The dipole moment μ_z of H₂CN⁻ from density matrices under an energy cap

H₂CN⁻ is planar (yz), with C–N in that order along the twofold axis z. It has C–H = 1.18 Å, C–N = 1.23 Å and ∠HCN = 128°. Ĥ is the Coulomb Hamiltonian of 8 electrons (8 more are frozen) in 8 orbitals: 1b₂² 5a₁² 1b₁² 2b₂² of Hartree–Fock (RHF) in aug-cc-pVDZ, and the 4 virtual combinations closest to the STO-3G space. Its rounded integrals define a finite-basis problem, not the continuum one. Energies are in mEh, with totals counted from E(RHF) = −93.401 Eh. The Fock levels are 1b₂ −333 (46% on C), 5a₁ −258 (83% on N), 1b₁ −169 (55% on C), 2b₂ −53 (72% on N), 2b₁ 568 (55% on N), 6a₁ 772 (51% on H), 3b₂ 866 (54% on C) and 7a₁ 1258 (53% on C). Percentages are uncertified weights of orbitals on sets of like atoms and, below, of vectors in excitations i → a of the RHF determinant (only the largest are listed).

ψ is the lowest of 480 ¹A₁ states (in C₂v), and A is the dipole moment μ_z, Σqz over all charges q, about the centre of nuclear charge (in D). Operators are projected on these states. Enclose ⟨A⟩ in ψ by semidefinite programs over the 337 elements of the one- and two-electron density matrices, given the electron number N, the spin S and an upper bound U on the energy. Bounds are rounded outwards. Widths are taken from the printed bounds; other table entries, intermediate steps and diagnostics use unrounded values.

The one-electron matrix of A has the rounded eigenvalues −4.73, −3.61, −3.52, 0.36, 2.07, 2.23, 5.28, 6.16, and the frozen electrons add 2.28. Filling the unrounded ones from either end with 4 pairs gives A₋ = −20.8 ≤ A ≤ A₊ = 33.8. Shell by shell, RHF gives 2.275 (frozen electrons) + 2×2.540 (1b₂) − 2×3.735 (5a₁) − 2×0.384 (1b₁) − 2×0.688 (2b₂) ≈ −2.26. Every state has ⟨O†O⟩ ≥ 0 for O ~ aa (D), a†a† (Q) and a†a (G), and ⟨O†O + OO†⟩ ≥ 0 for aaa (T1) and a†aa (T2). For O ~ a†a that keep its spin and spatial symmetry, the eigenstate ψ also obeys 7 Brillouin equations ⟨[Ĥ, O]⟩ = 0 (B) and, being the lowest, stability, ⟨[O†, [Ĥ, O]]⟩ ≥ 0 (St). So ⟨A⟩ lies between the extremes of A over all density matrices that pass these tests and have ⟨Ĥ⟩ ≤ U; no gap is needed. With U = −69.23, from full CI, verified dual solutions give these intervals, whose widths are in units of 0.196, the distance from RHF's −2.260 to the uncertified true −2.064:
conditions | largest block | seconds | energy ≥ | ⟨A⟩ | width
D and occupations ≤ 2 | 15 | 0.48 | −2403 | [−14.7, 17.2] | 160
DQ | 15 | 0.57 | −365 | [−6.5, 8.4] | 76
DQG | 22 | 1.3 | −78.8 | [−3.3, −0.7] | 13
DQG + B | 22 | 1.3 | −78.8 | [−2.31, −1.63] | 3.5
DQG + T1 + T2 | 144 | 31 | −69.48 | [−2.26, −1.86] | 2.0
DQG + T1 + T2 + B | 144 | 29 | −69.48 | [−2.109, −2.011] | 0.50

B removes 74% of the DQG width. It cannot raise the energy bound, since the relaxed set is closed under orbital rotations. T1 and T2 take the distance from that bound to U from 9.57 to 0.25, for which a square-root law predicts a width of 2.6×√(0.25/9.57) ≈ 0.42; it is 0.4. Keeping occupations between 0 and 2, DQG + B gives [−2.44, −1.51] without D, [−2.37, −1.47] without Q and [−3.5, 7.8] without G.

On states of this N and S, with the squares O†O sorted by O's spin, the DQG certificates read, with rounded multipliers, A + 3.3 ⪰ 0.0640(U − Ĥ) + squares, whose mean in ψ includes 65% from singlet G, 19% from triplet G and 7.6% from singlet D; and −0.7 − A ⪰ 0.0647(U − Ĥ) + squares, whose mean in ψ includes 65% from singlet G, 18% from triplet G and 9.0% from singlet Q. DQG's extreme one-electron density matrices (uncertified) differ most in:
element | of A | at the minimum | in ψ | at the maximum
2b₂–3b₂ | 2.78 | −0.034 | 0.055 | 0.148
1b₁–2b₁ | 2.86 | −0.126 | −0.045 | 0.036
5a₁–6a₁ | 1.18 | −0.016 | 0.009 | 0.054
1b₂–3b₂ | 0.61 | −0.057 | −0.019 | 0.007
The minimum has |⟨[Ĥ, O]⟩| = 170 for the rotation of 2b₂ into 3b₂, and a violated doublet T2 condition, led by a†(2b₂) a(1b₂) a(3b₂). The maximum has |⟨[Ĥ, O]⟩| = 180 for the rotation of 2b₂ into 3b₂, and a violated doublet T2 condition, led by a†(2b₂) a(1b₂) a(3b₂).

Looser caps give these intervals, beside the extremes over genuine states under the same cap:
cap U | all ¹A₁ states (uncertified) | DQG | DQG + B | DQG + B + St
none | – | [−20.8, 33.8] | [−16.4, 32.3] | [−8.2, 16.3]
0 (RHF) | [−5.3, 1.3] | [−5.5, 1.6] | [−3.0, −0.7] | [−3.0, −0.7]
−66.3 (CISD) | [−2.7, −1.4] | [−3.4, −0.5] | [−2.35, −1.57] | [−2.35, −1.57]
−69.23 (full CI) | [−2.095, −2.032] | [−3.3, −0.7] | [−2.31, −1.63] | [−2.31, −1.63]

Under the RHF and CISD caps, DQG + B gives a narrower interval than perfect knowledge of which density matrices belong to states would. With no cap, B and St leave 45% of DQG's interval, and B alone 89%. The RHF value, −2.2596, is first excluded by DQG + T1 + T2 + B, and that proves that correlation in this space raises ⟨A⟩ by 0.150 to 0.249 D. ⟨A⟩ is negative, as DQG is the first to prove.